Testing ten moments of two boson modes

The a are boson annihilation operators. Does any state have these means?
  (a) ⟨a₂⟩ = 0.3, ⟨a₂³⟩ = 0, ⟨a₂⁴⟩ = 0, ⟨a₁a₂⟩ = −0.1, ⟨a₁a₂²⟩ = 0, ⟨a₁†a₁⟩ = 1.05, ⟨a₂†a₂⟩ = 0.3, ⟨a₂†a₂²⟩ = 0.1, ⟨a₂†²a₁⟩ = −0.2, ⟨a₂†²a₂²⟩ = 0.2
  (b) ⟨a₂⟩ = 0.44, ⟨a₂³⟩ = −0.3, ⟨a₂⁴⟩ = −0.8, ⟨a₁a₂⟩ = 0.5, ⟨a₁a₂²⟩ = 0.1, ⟨a₁†a₁⟩ = 0.34, ⟨a₂†a₂⟩ = 0.96, ⟨a₂†a₂²⟩ = 0.82, ⟨a₂†²a₁⟩ = −0.16, ⟨a₂†²a₂²⟩ = 0.14
  (c) ⟨a₂⟩ = 0.8, ⟨a₂³⟩ = −0.2, ⟨a₂⁴⟩ = −0.5, ⟨a₁a₂⟩ = −0.4, ⟨a₁a₂²⟩ = 0, ⟨a₁†a₁⟩ = 0.5, ⟨a₂†a₂⟩ = 0.1, ⟨a₂†a₂²⟩ = 0, ⟨a₂†²a₁⟩ = 0, ⟨a₂†²a₂²⟩ = 0.6
  (d) ⟨a₂⟩ = −0.3, ⟨a₂³⟩ = −1.1, ⟨a₂⁴⟩ = 1.2, ⟨a₁a₂⟩ = 0.35, ⟨a₁a₂²⟩ = 0, ⟨a₁†a₁⟩ = 0.4, ⟨a₂†a₂⟩ = 0.3, ⟨a₂†a₂²⟩ = −0.3, ⟨a₂†²a₁⟩ = −0.6, ⟨a₂†²a₂²⟩ = 1.1

(a) For A = x₁·a₁ + x₂·a₂† + x₃·a₂†² + x₄·a₂² with real x, every state has ⟨A†A⟩ = xᵀMx ≥ 0. Here Mᵢⱼ is the real part of ⟨Oᵢ†Oⱼ⟩, for the operators O in A. The given means are real, so the adjoint of each operator has the same mean:
  M₁₁ = ⟨a₁†a₁⟩; M₁₂ = ⟨a₁a₂⟩; M₁₃ = ⟨a₁a₂²⟩; M₁₄ = ⟨a₂†²a₁⟩
  M₂₂ = 1 + ⟨a₂†a₂⟩; M₂₃ = 2⟨a₂⟩ + ⟨a₂†a₂²⟩; M₂₄ = ⟨a₂³⟩
  M₃₃ = 2 + 4⟨a₂†a₂⟩ + ⟨a₂†²a₂²⟩; M₃₄ = ⟨a₂⁴⟩
  M₄₄ = ⟨a₂†²a₂²⟩
With the given numbers, M = [[1.05, −0.1, 0, −0.2], [−0.1, 1.3, 0.7, 0], [0, 0.7, 3.4, 0], [−0.2, 0, 0, 0.2]]. No principal 2 × 2 minor is negative. Completing squares,
  20xᵀMx = 4(−x₁ + x₄)² + (1/17)(17x₁ − 2x₂)² + (1/17)(7x₂ + 34x₃)² + (389/17)x₂².

No square has a negative coefficient, which proves nothing by itself. But the means are those of (2 − 2a₁† + a₂† − a₁†a₂† − 2a₁†² + a₂†²)|0⟩, of squared norm 20.

(b) With the given numbers, M = [[0.34, 0.5, 0.1, −0.16], [0.5, 1.96, 1.7, −0.3], [0.1, 1.7, 5.98, −0.8], [−0.16, −0.3, −0.8, 0.14]]. Completing squares,
  50xᵀMx = (1/7)(−8x₁ − 15x₂ − 40x₃ + 7x₄)² + (5/77)(11x₁ + 11x₂ − 57x₃)² + (2/29)(29x₂ + 20x₃)² − (53634/319)x₃².

The squared forms are independent, so a negative coefficient makes xᵀMx negative for some x, and no state has these means. For example, A = 2a₁ − a₂† + 4a₂² + a₂†² demands 3 − 4⟨a₂⟩ − 4⟨a₁a₂⟩ + 4⟨a₁†a₁⟩ + 5⟨a₂†a₂⟩ + 4⟨a₁a₂²⟩ + 16⟨a₂†²a₁⟩ − 8⟨a₂³⟩ − 2⟨a₂†a₂²⟩ + 8⟨a₂⁴⟩ + 17⟨a₂†²a₂²⟩ ≥ 0, but 3 − 4·0.44 − 4·0.5 + 4·0.34 + 5·0.96 + 4·0.1 + 16·(−0.16) − 8·(−0.3) − 2·0.82 + 8·(−0.8) + 17·0.14 = −0.02.

(c) With the given numbers, M = [[0.5, −0.4, 0, 0], [−0.4, 1.1, 1.6, −0.2], [0, 1.6, 3, −0.5], [0, −0.2, −0.5, 0.6]]. Completing squares,
  10xᵀMx = (1/5)(5x₁ − 4x₂)² + (1/6)(−2x₂ − 5x₃ + 6x₄)² + (1/1605)(107x₂ + 215x₃)² − (635/214)x₃².

No state has these means: A = a₁ + 2a₂† − a₂†² demands 6 − 8⟨a₂⟩ + 4⟨a₁a₂⟩ + ⟨a₁†a₁⟩ + 8⟨a₂†a₂⟩ − 2⟨a₁a₂²⟩ − 4⟨a₂†a₂²⟩ + ⟨a₂†²a₂²⟩ ≥ 0, but 6 − 8·0.8 + 4·(−0.4) + 0.5 + 8·0.1 + 0.6 = −0.1.

(d) With the given numbers, M = [[0.4, 0.35, 0, −0.6], [0.35, 1.3, −0.9, −1.1], [0, −0.9, 4.3, 1.2], [−0.6, −1.1, 1.2, 1.1]]. Completing squares,
  20xᵀMx = (1/8)(8x₁ + 7x₂ − 12x₄)² + (1/16)(−23x₂ + 48x₃ + 8x₄)² − (1/58)(−51x₂ + 58x₃)² + (14689/464)x₂².

No state has these means: A = 2a₁ + a₂† + 2a₂² demands 1 + 4⟨a₁a₂⟩ + 4⟨a₁†a₁⟩ + ⟨a₂†a₂⟩ + 8⟨a₂†²a₁⟩ + 4⟨a₂³⟩ + 4⟨a₂†²a₂²⟩ ≥ 0, but 1 + 4·0.35 + 4·0.4 + 0.3 + 8·(−0.6) + 4·(−1.1) + 4·1.1 = −0.5.